Temple and Lehmann bounds for a Coulomb centre inside an attractive shell in two dimensions, |m| = 1

In the continuum in two dimensions, H = −½∇² + V(r) in atomic units, with V(r) = −1/r − 0.3e^(−(r − 6)²). Bound the lowest level E with |m| = 1, using N-term polynomials in r times r^(3/2) e^(−0.5r) or in r² times r^(3/2) e^(−0.035r²) as reduced radial functions. Errors are relative to the binding energy.

Bounds are rounded outwards (lower ones down, upper ones up), and Temple's parameter ρ is rounded down. Errors and the gap come from the printed numbers.

Temple's bound, E ≥ ⟨H⟩ − σ²/(ρ − ⟨H⟩) with σ² = ⟨H²⟩ − ⟨H⟩², follows from (H − E)(H − ρ) ≥ 0. It needs a ρ above ⟨H⟩ and no higher than the rest of this sector's spectrum. A validated node count allows ρ = −0.143. For reference, node counting gives −0.27078 < E < −0.27077. The tables give the N-term Ritz upper bound, that state's variance and Temple bound, and Lehmann's lower bound. Brackets give errors from the middle of the node count's interval.

For u = r^(3/2) e^(−0.5r), Hu/u = −0.25/r − 0.125 − 0.3e^(−(r − 6)²). ⟨1/r⟩ = 1/3 ≈ 0.3333333 and ⟨e^(−(r − 6)²)⟩ ≈ 0.1641863, so ⟨H⟩ ≈ −0.2575892. The square is 0.0625/r² + 0.0625/r + 0.015625 + 0.15e^(−(r − 6)²)/r + 0.075e^(−(r − 6)²) + 0.09e^(−2(r − 6)²), so ⟨H²⟩ ≈ 0.01041667 + 0.02083333 + 0.01562500 + 0.00433677 + 0.01231397 + 0.01026635 ≈ 0.0737921 and σ² ≈ 0.0074399. Temple subtracts 0.0074399/0.11459 ≈ 0.06493.
With u normalized and ru added, the matrices of 1, H and H² are S ≈ [[1, 4], [4, 20]], H ≈ [[−0.257589, −1.03392], [−1.03392, −4.66006]] and G ≈ [[0.0737921, 0.311007], [0.311007, 1.40311]]. From the unrounded entries, Ritz's equation is λ² + 0.385125λ + 0.0328488 ≈ 0. Lehmann's bound, the best Temple bound in the span, is the root below ρ of det(G − ρH − λ(H − ρS)), here λ² − 0.0301812λ − 0.0854278 ≈ 0.
N | Ritz | its σ² | its Temple bound | Lehmann
1 | −0.257 (5.1%) | 0.00744 | −0.323 (19%) | −0.323 (19%)
2 | −0.2576 (4.9%) | 0.00763 | −0.325 (20%) | −0.2776 (2.5%)
3 | −0.2576 (4.9%) | 0.00808 | −0.329 (22%) | −0.2764 (2.1%)
4 | −0.2613 (3.5%) | 0.00577 | −0.311 (15%) | −0.2763 (2.0%)
6 | −0.2643 (2.4%) | 0.00765 | −0.328 (21%) | −0.2756 (1.8%)
8 | −0.2671 (1.4%) | 0.00591 | −0.315 (16%) | −0.2752 (1.6%)
At N = 8 (2.1 s), the Ritz state's innermost 1% of probability carries 24% of σ², and its outermost 1% carries 4%.

For u = r^(3/2) e^(−0.035r²), Hu/u = −1/r + 0.14 − 0.00245r² − 0.3e^(−(r − 6)²). ⟨1/r⟩ = √7 √π/20 ≈ 0.234474, ⟨r²⟩ = 200/7 ≈ 28.5714 and ⟨e^(−(r − 6)²)⟩ ≈ 0.293447, so ⟨H⟩ ≈ −0.252508. The square is 1/r² − 0.28/r + 0.0196 + 0.0049r − 0.000686r² + 0.0000060025r⁴ + 0.6e^(−(r − 6)²)/r − 0.084e^(−(r − 6)²) + 0.00147r²e^(−(r − 6)²) + 0.09e^(−2(r − 6)²), so ⟨H²⟩ ≈ 0.0700000 − 0.0656526 + 0.0196000 + 0.0246197 − 0.0196000 + 0.0073500 + 0.0305055 − 0.0246496 + 0.0149576 + 0.0189471 ≈ 0.076078 and σ² ≈ 0.012318. Temple subtracts 0.012318/0.10951 ≈ 0.11248.
Adding r²u gives S ≈ [[1, 28.5714], [28.5714, 1224.49]], H ≈ [[−0.252508, −7.07702], [−7.07702, −233.592]] and G ≈ [[0.0760778, 2.02094], [2.02094, 62.0364]]. From the unrounded entries, Ritz's equation is λ² + 0.339043λ + 0.0218044 ≈ 0. Lehmann's is λ² + 0.221295λ − 0.0497462 ≈ 0.
N | Ritz | its σ² | its Temple bound | Lehmann
1 | −0.252 (6.9%) | 0.0123 | −0.365 (35%) | −0.365 (35%)
2 | −0.252 (6.9%) | 0.0127 | −0.369 (36%) | −0.360 (33%)
3 | −0.253 (6.6%) | 0.01213 | −0.364 (34%) | −0.350 (29%)
4 | −0.253 (6.6%) | 0.0120 | −0.363 (34%) | −0.339 (25%)
6 | −0.257 (5.1%) | 0.0118 | −0.361 (33%) | −0.331 (22%)
8 | −0.2646 (2.3%) | 0.00862 | −0.336 (24%) | −0.305 (13%)
At N = 8 (2.0 s), the Ritz state's innermost 1% of probability carries 56% of σ², and its outermost 1% carries 11%.

With ρ = −0.143, the tables give at best −0.2752 ≤ E ≤ −0.2671, a gap of 3.0%.